Testing a 2-RDM bound against second-order perturbation theory: 8 electrons in 6 orbitals of N-methylacetamide with its N–C3 bond stretched to 1.60 Å

N-methylacetamide (C₃H₇NO, SMILES CNC(C)=O, with its heavy atoms numbered from the left), with its N–C3 bond stretched from 1.35 to 1.60 Å. Its heavy atoms lie in the xy plane. Bond lengths in Å: C3–O 1.21. We keep 8 electrons in 6 localized RHF/6-31G orbitals, and freeze the other 32. Filled in the mean field: 1 = σ(N–C3), 2 = πz(C3–O), 3 = p(O), 4 = pz(N). Empty: 5 = σ*(N–C3), 6 = πz*(C3–O).

H = Σ h_pq E_pq + ½ Σ (pq|rs)(E_pq E_rs − δ_qr E_ps), where E_pq = a_p†a_q + b_p†b_q, and a and b annihilate up and down electrons. Our bounds are for this finite model, defined by these rounded integrals, with h_pq = h_qp, (pq|rs) = (qp|rs) = (rs|pq) and all others zero. Repulsion integrals under 6 were replaced by their mean field. All energies are in millihartree.
h11 = −3664, h22 = −3371, h33 = −3405, h44 = −2950, h55 = −2945, h66 = −2938, h13 = 82, h15 = −30, h24 = −17, h26 = 157, h35 = 22, h46 = −38
(11|11) = 687, (11|22) = 320, (11|33) = 289, (11|44) = 524, (11|55) = 626, (11|66) = 420, (22|22) = 595, (22|33) = 588, (22|44) = 239, (22|55) = 372, (22|66) = 502, (33|33) = 732, (33|44) = 225, (33|55) = 347, (33|66) = 462, (44|44) = 610, (44|55) = 481, (44|66) = 311, (55|55) = 633, (55|66) = 469, (66|66) = 539
(12|12) = 6, (13|13) = 6, (14|14) = 50, (15|15) = 166, (16|16) = 19, (23|23) = 28, (24|24) = 6, (25|25) = 9, (26|26) = 146, (35|35) = 37, (36|36) = 12, (45|45) = 23, (46|46) = 40, (56|56) = 28
(11|13) = 7, (11|15) = 47, (11|24) = 17, (11|26) = 79, (11|35) = 61, (11|46) = −27, (22|13) = −17, (22|15) = −72, (22|24) = −14, (22|26) = −105, (22|35) = −54, (22|46) = 56, (33|13) = −14, (33|15) = −54, (33|24) = −23, (33|26) = −151, (33|35) = −97, (33|46) = 48, (44|13) = 22, (44|15) = 126, (44|26) = 43, (44|35) = 45, (44|46) = −88, (55|24) = 15, (55|26) = 75, (55|35) = 50, (55|46) = −11, (66|13) = −19, (66|15) = −88, (66|24) = 9, (66|26) = 19, (66|46) = 49
(12|14) = 8, (12|16) = 10, (12|25) = −7, (12|56) = −12, (13|15) = 29, (13|26) = −6, (13|46) = −11, (14|25) = −8, (14|45) = 25, (14|56) = −21, (15|24) = −12, (15|26) = −27, (15|35) = 7, (15|46) = −61, (16|25) = −11, (16|45) = −10, (16|56) = −18, (23|36) = −16, (23|56) = 8, (24|26) = 28, (24|35) = 10, (25|36) = 6, (25|56) = 13, (26|35) = 57, (35|46) = −11

To see why a bound on the energy E of the lowest singlet is loose, we weaken the correlation. Let F = Σ ε_p n_p, where ε is the diagonal of the Fock matrix, and replace H by F + λ(H − F). Does the bound get the energy right to second order in λ, and which conditions make it do so? The variational 2-RDM (two-electron reduced density matrix) lower bound, or bootstrap, is a semidefinite program. Its unknowns are the one- and two-body moments (expectation values), and it minimizes ⟨H⟩ under conditions that the true state meets. The moments that it finds, the minimizer, need not be those of any state. They can be taken real, and averaged over spin rotations and the changes of orbitals' signs that leave H unchanged. We start with the sum rules ⟨N⟩ = 8, ⟨E_pq N⟩ = 8⟨E_pq⟩ and ⟨S²⟩ = 0, and with ⟨O†O⟩ ≥ 0 for every O that removes two electrons (the P condition), adds two (Q) or moves one (G). At each step we try further conditions, shortlist them by their results, and from that list keep the cheapest that gains at least half as much as the best, as λ → 0 when we aim at weak coupling and otherwise at λ = 1. But if we aim at weak coupling and some get the second order right, we keep the cheapest of those.

For orbital 1, say, n1 = E11, m1 = 2 − n1, S1 is its spin, and z1, s1 and d1 project on zero, single and double occupation. A configuration lists the number of electrons in each orbital. The upper bound comes from a trial state, here the lowest singlet eigenvector, at −15668.250. Its main configurations, with their weights rounded down, are 222200 94.7%, 202202 2.1%, 022220 0.85%, 122111 0.61%, 211211 0.55%, 212201 0.18%. Numbers are computed in floating point unless they are called proved. Proved bounds are rounded outwards. Unproved energies and gains can be off by 1 in their last digit, as we round them so that they add up. Working uses the printed numbers, an expectation value given without working uses the unrounded moments, and a 0 may be a small number rounded.

The ε_p = h_pp + Σ_i [2(pp|ii) − (pi|pi)], summed over filled i, are −773, −522, −503, −420, 472 and 235. The mean-field determinant has ⟨H⟩ = −15608.
Second-order perturbation theory lowers the energy by λ² times the sum over excitations of a squared matrix element divided by the rise in F. That is 146²/1514 ≈ 14.08 for 22→66, 166²/2490 ≈ 11.07 for 11→55, 4(6² − 6·57 + 57²)/1732 ≈ 6.80 for 23→56, 4(61² − (−61)·(−10) + 10²)/1900 ≈ 6.76 for 14→56, 40²/1310 ≈ 1.22 for 44→66, 4(27² − (−27)·(−11) + 11²)/2002 ≈ 1.10 for 12→56, 37²/1950 ≈ 0.70 for 33→55, 4·11²/1630 ≈ 0.30 for 34→56 and 0.66 for the rest, which add up to 42.69.

At λ = 1, ½ and ¼, the lowest singlet's energy less the determinant's, divided by λ², is −60.250, −48.989 and −45.394. The gaps that P, Q and G leave, divided by λ², are 2.008, 1.018 and 0.858. Their limit as λ → 0 comes from another semidefinite program, for the first- and second-order changes in the moments, and is 0.785. It isn't zero, so P, Q and G get even the second-order energy wrong.

Step 1. We aim at weak coupling, and look at λ = ¼, with the lowest eigenvector there as the trial state. We show a few of the moments, rounded, in units of 10⁻⁶. We mostly pick ones that differ a lot from the trial state's, or that a test below depends on.
moment | meaning | trial state | minimizer
z1 | σ(N–C3) empty | 331 | 362
m1m2 | holes in σ(N–C3) times holes in πz(C3–O) | 37 | 162
m3n5 | holes in p(O) times electrons in σ*(N–C3) | 363 | 447
n5n6 | electrons in σ*(N–C3) times electrons in πz*(C3–O) | 555 | 781
S1·S6 | spin correlation of σ(N–C3) and πz*(C3–O) | 40 | 58
E51² | a pair from σ(N–C3) to σ*(N–C3) | −36005 | −36962
E62² | a pair from πz(C3–O) to πz*(C3–O) | −52645 | −53664
Against the trial state, the minimizer changes the terms of H that move no electrons by +0.056. Among the others, it saves most on moving a pair from σ(N–C3) to σ*(N–C3) (−0.040), then a pair from πz(C3–O) to πz*(C3–O) (−0.037), then two electrons from σ(N–C3) and πz(C3–O) to σ*(N–C3) and πz*(C3–O) (−0.026).
With K = n5 + n6 electrons excited, ⟨K(K − 1)⟩/⟨K⟩ would be 1 for double excitations alone. It is 1.00 in the trial state and 1.17 in the minimizer, whose excitations come in larger bunches.

To leading order, a double excitation's probability is the square of its amplitude, the moment that moves two electrons from given filled to given empty spin orbitals. So the sum of those squares, divided by half the number of excited electrons, should be at most 1 to that order. It is 0.994 in the trial state and 1.025 in the minimizer, which gets more amplitude than it pays for in excited electrons.

To find the numbered tests, we scan thousands of simple inequalities at the minimizer, and pick a few that it breaks, favouring short ones with a large estimated gain.

(1) W = S1·S5 − S1·S6 vanishes unless σ(N–C3) has an unpaired electron. If only orbital 5 has one too, W ≥ −¾, and if only 6 has, W ≥ −¼. If both have, W is 0 in the quartet and ±½√3 in the doublets. So, rounding down, W ≥ −⅞ s1.
⟨⅞ s1 + S1·S5 − S1·S6⟩ = ⅞(230) + (−174) − 58 ≈ −31, which is impossible. The trial state gives 11.8.

(2) An odd number of electrons in p(O) and σ*(N–C3) leaves a net spin. With Y = m3 − n5 + 1 and T = 2 S1 + S3 + S5, Y + 2Tz is odd, so its square is at least 1, and averaging over rotations gives 3Y² + 4T² ≥ 3.
⟨Y²⟩ = ⟨1 + 3 m3 − n5 + 2 z3 + 2 d5 − 2 m3n5⟩ = 1000000 + 3(337) − 1298 + 2(46) + 2(405) − 2(447) = 999721
⟨T²⟩ = ⟨3 s1 + ¾ s3 + ¾ s5 + 4 S1·S3 + 4 S1·S5 + 2 S3·S5⟩ = 3(230) + ¾(244) + ¾(488) + 4(−13) + 4(−174) + 2(−171) = 149
⟨3Y² + 4T² − 3⟩ = 3(999721) + 4(149) − 3000000 = −241, which is impossible. The trial state gives 362.

Erdahl's T1 condition is ⟨O†O + OO†⟩ ≥ 0 for any sum O of products of three annihilators. The three-body terms cancel. T2 is like T1, but for products of a creator followed by two annihilators. T2′ extends T2 by letting each of its two squares add its own single annihilators, on any of the same orbitals, to O. Braces limit O to some orbitals. Three sets in braces give the orbitals for each of O's three factors. Doublet or quartet limits O to that spin. We can ask that a few orbitals have a positive reduced density matrix, with only the electron numbers and spins that the other orbitals can complete. Its higher moments are new unknowns, shared with any other condition on those orbitals.
A condition's cost is its number of Lagrange multipliers: one for an equation or inequality, and r(r + 1)/2 for each spin block with r rows, which makes 2034 for P, Q and G.
Several candidates are chosen in advance, with each factor on all the filled or all the empty orbitals. They include two blocks of T2′ that we already expect, together, to get the second order right. To search for good orbitals for another condition, we estimate the gains of many choices at the λ that we look at, solve with up to three of the most promising, and list the best at that λ. Other candidates may just take the orbitals of a numbered test. In all we solve with 15 conditions, and list 12.
condition | cost | gap/λ² at 1 | at ½ | at ¼ | as λ → 0
density matrix of {1,3,5} | 91 | 1.915 | 0.958 | 0.802 | 0.742
(1) for every choice of orbitals | 120 | 2.008 | 1.006 | 0.823 | 0.759
T1 on {1,2,3,4}{5,6}{5,6} | 146 | 2.001 | 1.009 | 0.855 | 0.785
T2 on {1,2,3,4}†{5,6}{5,6} | 146 | 2.008 | 1.018 | 0.858 | 0.785
quartet T1 | 210 | 2.008 | 1.018 | 0.858 | 0.785
T2 on {1,2,4}†{1,4}{5,6} | 378 | 1.758 | 0.708 | 0.537 | 0.478
T2′ on {1,2,3,4}†{5,6}{5,6} | 416 | 1.825 | 0.676 | 0.363 | 0.169
T2′ on {5,6}†{1,2,3,4}{1,2,3,4} | 1068 | 2.008 | 0.862 | 0.475 | 0.155
T2′ on {1,2,4}†{5,6}{1,2,4} | 1252 | 1.640 | 0.565 | 0.367 | 0.292
quartet T2 on {1,2,4,5,6} | 1275 | 1.285 | 0.358 | 0.203 | 0.155
T2′ on {1,2,3,4}†{5,6}{5,6} plus T2′ on {5,6}†{1,2,3,4}{1,2,3,4} | 1484 | 1.825 | 0.672 | 0.339 | 0.000
T2 on {1,2,3,4}†{1,2,3,4}{5,6} | 2608 | 1.449 | 0.433 | 0.205 | 0.069
The cheapest that gets the second order right, to these digits, is T2′ on {1,2,3,4}†{5,6}{5,6} plus T2′ on {5,6}†{1,2,3,4}{1,2,3,4}. We keep T2′ on {1,2,3,4}†{5,6}{5,6} plus T2′ on {5,6}†{1,2,3,4}{1,2,3,4}.

Step 2. We aim at full strength, and look at λ = 1. The unit is now 10⁻⁴.
moment | meaning | trial state | minimizer
n6 | electrons in πz*(C3–O) | 668 | 706
m1n5 | holes in σ(N–C3) times electrons in σ*(N–C3) | 436 | 476
n5n6 | electrons in σ*(N–C3) times electrons in πz*(C3–O) | 175 | 249
E51² | a pair from σ(N–C3) to σ*(N–C3) | −1842 | −1898
E62² | a pair from πz(C3–O) to πz*(C3–O) | −2893 | −2958
Against the trial state, the minimizer changes the terms of H that move no electrons by +3.67. Among the others, it saves most on moving a pair from πz(C3–O) to πz*(C3–O) (−0.94), then a pair from σ(N–C3) to σ*(N–C3) (−0.92), then an electron from σ(N–C3) to σ*(N–C3) (−0.70).

(3) An odd number of electrons in σ(N–C3), p(O), σ*(N–C3) and πz*(C3–O) leaves a net spin. With Y = m1 + m3 − n5 + n6 − 1 and T = S1 + S3 + S5 + S6, Y + 2Tz is odd, so 3Y² + 4T² ≥ 3.
⟨Y²⟩ = ⟨1 − m1 − m3 + 3 n5 − n6 + 2 z1 + 2 z3 + 2 d5 + 2 d6 + 2 m1m3 − 2 m1n5 + 2 m1n6 − 2 m3n5 + 2 m3n6 − 2 n5n6⟩ = 10000 − 269 − 110 + 3(380) − 706 + 2(96) + 2(11) + 2(108) + 2(254) + 2(20) − 2(476) + 2(121) − 2(132) + 2(111) − 2(249) = 9783
⟨T²⟩ = ⟨¾ s1 + ¾ s3 + ¾ s5 + ¾ s6 + 2 S1·S3 + 2 S1·S5 + 2 S1·S6 + 2 S3·S5 + 2 S3·S6 + 2 S5·S6⟩ = ¾(78) + ¾(88) + ¾(165) + ¾(198) + 2(−1) + 2(−46) + 2(10) + 2(−64) + 2(6) + 2(−34) ≈ 139
⟨3Y² + 4T² − 3⟩ = 3(9783) + 4(139) − 30000 = −95, which is impossible. The trial state gives 109. Mixing in 95/204 ≈ 47% of the trial state would repair it, so alone it can close at most that much of the gap.

We solve with 8 conditions, and list 6.
condition | cost | gap/λ² at 1 | at ½ | at ¼ | as λ → 0
(3) alone | 1 | 1.809 | 0.672 | 0.339 | 0.000
quartet T1 | 210 | 1.825 | 0.672 | 0.339 | 0.000
T1 on {1,2,3,4}{1,2,3,4}{5,6} | 606 | 1.824 | 0.672 | 0.339 | 0.000
density matrices of {1,2,3,5} and {1,2,5,6} | 1014 | 0.929 | 0.265 | 0.095 | 0.000
T2 on {1,2,3,5} | 2380 | 1.672 | 0.634 | 0.323 | 0.000
T2 on {1,2,3,4}†{1,2,3,4}{5,6} | 2608 | 1.449 | 0.422 | 0.180 | 0.000
We keep the density matrices of {1,2,3,5} and {1,2,5,6}.

Step 3. We aim at full strength, and look at λ = 1.
moment | meaning | trial state | minimizer
m4 | holes in pz(N) | 129 | 142
n6 | electrons in πz*(C3–O) | 668 | 694
m4n6 | holes in pz(N) times electrons in πz*(C3–O) | 155 | 181
E64 | an electron from pz(N) to πz*(C3–O) | 565 | 605
E51² | a pair from σ(N–C3) to σ*(N–C3) | −1842 | −1887
Against the trial state, the minimizer changes the terms of H that move no electrons by +2.39. Among the others, it saves most on moving a pair from σ(N–C3) to σ*(N–C3) (−0.75), then an electron from pz(N) to πz*(C3–O) (−0.41), then a pair from πz(C3–O) to πz*(C3–O) (−0.40).

We solve with 5 conditions, and list 4.
condition | cost | gap/λ² at 1 | at ½ | at ¼ | as λ → 0
T1 on {1,2,3,4}{5,6}{5,6} | 146 | 0.929 | 0.265 | 0.095 | 0.000
T2 on {1,2,3,4}†{1,2,3,4}{5,6} | 2608 | 0.884 | 0.214 | 0.069 | 0.000
all of T1 | 2695 | 0.762 | 0.157 | 0.041 | 0.000
T2 on {1,2,4,5,6}†{1,4,6}{2,5,6} | 4475 | 0.851 | 0.197 | 0.065 | 0.000
We keep all of T1.

Step 4. We aim at full strength, and look at λ = 1.
moment | meaning | trial state | minimizer
m3 | holes in p(O) | 96 | 104
n5 | electrons in σ*(N–C3) | 353 | 366
n6 | electrons in πz*(C3–O) | 668 | 688
E51² | a pair from σ(N–C3) to σ*(N–C3) | −1842 | −1872
E51E64 | electrons from σ(N–C3) to σ*(N–C3) and from pz(N) to πz*(C3–O) | 1495 | 1552
Against the trial state, the minimizer changes the terms of H that move no electrons by +2.01. Among the others, it saves most on moving two electrons from σ(N–C3) and pz(N) to σ*(N–C3) and πz*(C3–O) (−0.70), then a pair from σ(N–C3) to σ*(N–C3) (−0.50), then a pair from πz(C3–O) to πz*(C3–O) (−0.39).

We solve with 7 conditions, and list 5.
condition | cost | gap/λ² at 1 | at ½ | at ¼ | as λ → 0
density matrices of {1,2,4}, {1,3,4}, {1,3,6} and {1,4,6} | 364 | 0.724 | 0.133 | 0.030 | 0.000
density matrix of {1,2,4,6} | 507 | 0.628 | 0.117 | 0.027 | 0.000
T1 on {1,2,3,4}{1,2,3,4}{5,6} | 606 | 0.762 | 0.157 | 0.041 | 0.000
T2 on {5,6}†{1,2,3,4}{5,6} | 664 | 0.762 | 0.157 | 0.041 | 0.000
T2 on {1,2,3,4,6}†{1,5,6}{1,3,4,5,6} | 6600 | 0.695 | 0.138 | 0.035 | 0.000
We keep the density matrix of {1,2,4,6}.

At λ = 1 the gap is now 0.628, and the error in the second-order energy has gone from 0.785 to 0.000. Leaving out each addition in turn would lose 0.000, 0.530, 0.104 and 0.134 at λ = 1. For comparison, P, Q and G would leave 1.345 with all of T1 at a cost of 2695, or 0.069 with all of T2′ at a cost of 30201.

For the conditions that we kept, the Lagrange multipliers write H as a constant plus terms with nonnegative expectation values (a sum-of-squares certificate, too long to print). Rounding them and the trial state, checking in exact arithmetic and rounding the result outwards proves −15668.879 ≤ E ≤ −15668.250.
Evaluating the certificate in the trial state shows where the remaining gap is, rounded so as to add up: 0.090 in Q, 0.417 in G, 0.046 in the density matrices of {1,2,3,5} and {1,2,5,6}, 0.057 in all of T1 and 0.018 in the density matrix of {1,2,4,6}. The other conditions have under 0.001 each.